7 particles with the Coulomb repulsion 1/r in a periodic 2D cell

7 identical classical particles lie in a periodic cell of area 7, which is a 1 : √3 rectangle. They and their images interact by v(r) = 1/r, in a uniform neutralizing background. Enclose e₀, the least value of the energy per particle e.

Bounds, including those on the frustration, are rounded outwards (lower ones down, upper ones up). Gaps come from the printed bounds.

The edges are 2.01, 3.482, and the wave exp(2πik·x) with indices (n₁ n₂) has k² = q/12.124, where q = 3n₁² + n₂². Take Ewald's split v = s + w with s = erfc(√π r)/r, and let a hat denote the Fourier transform. Then e = b + ½ Σ s(r) + ½ Σ m ŵ(k). The first sum is over a particle's partners and images, averaged over particles, and the second over k ≠ 0, with m = |Σ exp(2πik·x)|²/49. The constant is b = [−ŝ(0) − w(0)]/2 = −2. Both sums are nonnegative, and a particle's own images give 2.33×10⁻⁷, so e₀ ≥ −2.0000.

A Bravais lattice fits if its reciprocal basis has integer indices with determinant ±7. The best found are:
basis | q | first three r (partners) | ½ Σ s | ½ Σ m ŵ | e, at most
(1 3) (2 −1) | 12, 13 | 0.995 (2), 1.035 (2), 1.252 (2) | 0.02322 | 0.02322 | −1.9535
(1 2) (2 −3) | 7, 21 | 0.76 (2), 1.316 (2), 1.52 (6) | 0.076 | 0.076 | −1.848
(1 1) (2 −5) | 4, 37 | 0.574 (2), 1.149 (2), 1.723 (2) | 0.265 | 0.265 | −1.470
(1 0) (0 7) | 3, 49 | 0.497 (2), 0.995 (2), 1.492 (2) | 0.440 | 0.440 | −1.120
None of 304 numerical descents beats the first.

Following Delsarte and Yudin, move a function g(x) = Σ g_k cos(2πk·x)/7 from the first sum to the second. Both stay nonnegative if g lies below s summed over images and g_k ≥ −ŵ(k), and the bound rises by [g₀ − g(0)]/2. Linear programs find g, and Taylor bounds on boxes prove the inequality. Gaps are relative to the 0.0465 between b and the upper bound. Unused waves have g_k = 0, so their ½ Σ m ŵ is dropped, which is listed for the best trial on the same scale. The relaxed (dual) optimum can give an unused wave an impossible m ≤ −0.002, and the first with k² < 5.5 is named.
q up to | waves | lower bound | gap | dropped | violated | seconds
4 | 10 | −1.9844 | 66% | 50% | m(1 2) = −0.20 | 0.2
7 | 14 | −1.9799 | 57% | 50% | m(0 3) = −0.11 | 0.1
13 | 26 | −1.9663 | 28% | 3.0% | m(2 3) = −0.39 | 0.2
27 | 44 | −1.9565 | 6.5% | under 0.1% | m(2 4) = −0.24 | 0.1
39 | 74 | −1.9562 | 5.8% | under 0.1% | m(4 3) = −0.24 | 0.3
61 | 110 | −1.9561 | 5.6% | under 0.1% | m(3 6) = −0.038 | 0.3
So −1.9561 ≤ e₀ ≤ −1.9535.

Some waves of the best certificate, with m averaged over those related by symmetry (uncertified; 0 means zero within the solvers' tolerance):
indices | number | q | k | ŵ | ŵ + g_k | m, relaxed | m, trial
(0 1) | 2 | 1 | 0.287 | 1.64 | 1.66 | 0 | 0
(1 0) | 2 | 3 | 0.497 | 0.427 | 0.422 | 0 | 0
(0 2) | 2 | 4 | 0.574 | 0.261 | 0.240 | 0 | 0
(1 1) | 4 | 4 | 0.574 | 0.261 | 0.242 | 0 | 0
(1 2) | 4 | 7 | 0.760 | 0.0748 | 0.0466 | 0 | 0
(0 3) | 2 | 9 | 0.862 | 0.0357 | 0.00777 | 0 | 0
(1 3) | 4 | 12 | 0.995 | 0.0127 | 0 | 0.40 | 0.50
(2 0) | 2 | 12 | 0.995 | 0.0127 | 0 | 0.38 | 0
(2 1) | 4 | 13 | 1.035 | 0.00912 | 0 | 0.12 | 0.50
(0 4) | 2 | 16 | 1.149 | 0.00347 | 0 | 0.45 | 0
(2 2) | 4 | 16 | 1.149 | 0.00347 | 0 | 0.42 | 0
(1 4) | 4 | 19 | 1.252 | 0.00136 | 0 | 0.21 | 0.50
(2 3) | 4 | 21 | 1.316 | 0.000738 | 0.00021 | 0 | 0
Over all waves, and from unrounded values, the trial's ½ Σ (ŵ + g_k) m is 1% of the gap, and its pairs' s − g is the rest.

The infinite triangular crystal has e = −1.96052. This cell provably frustrates it, by between 0.0044 and 0.0071 per particle.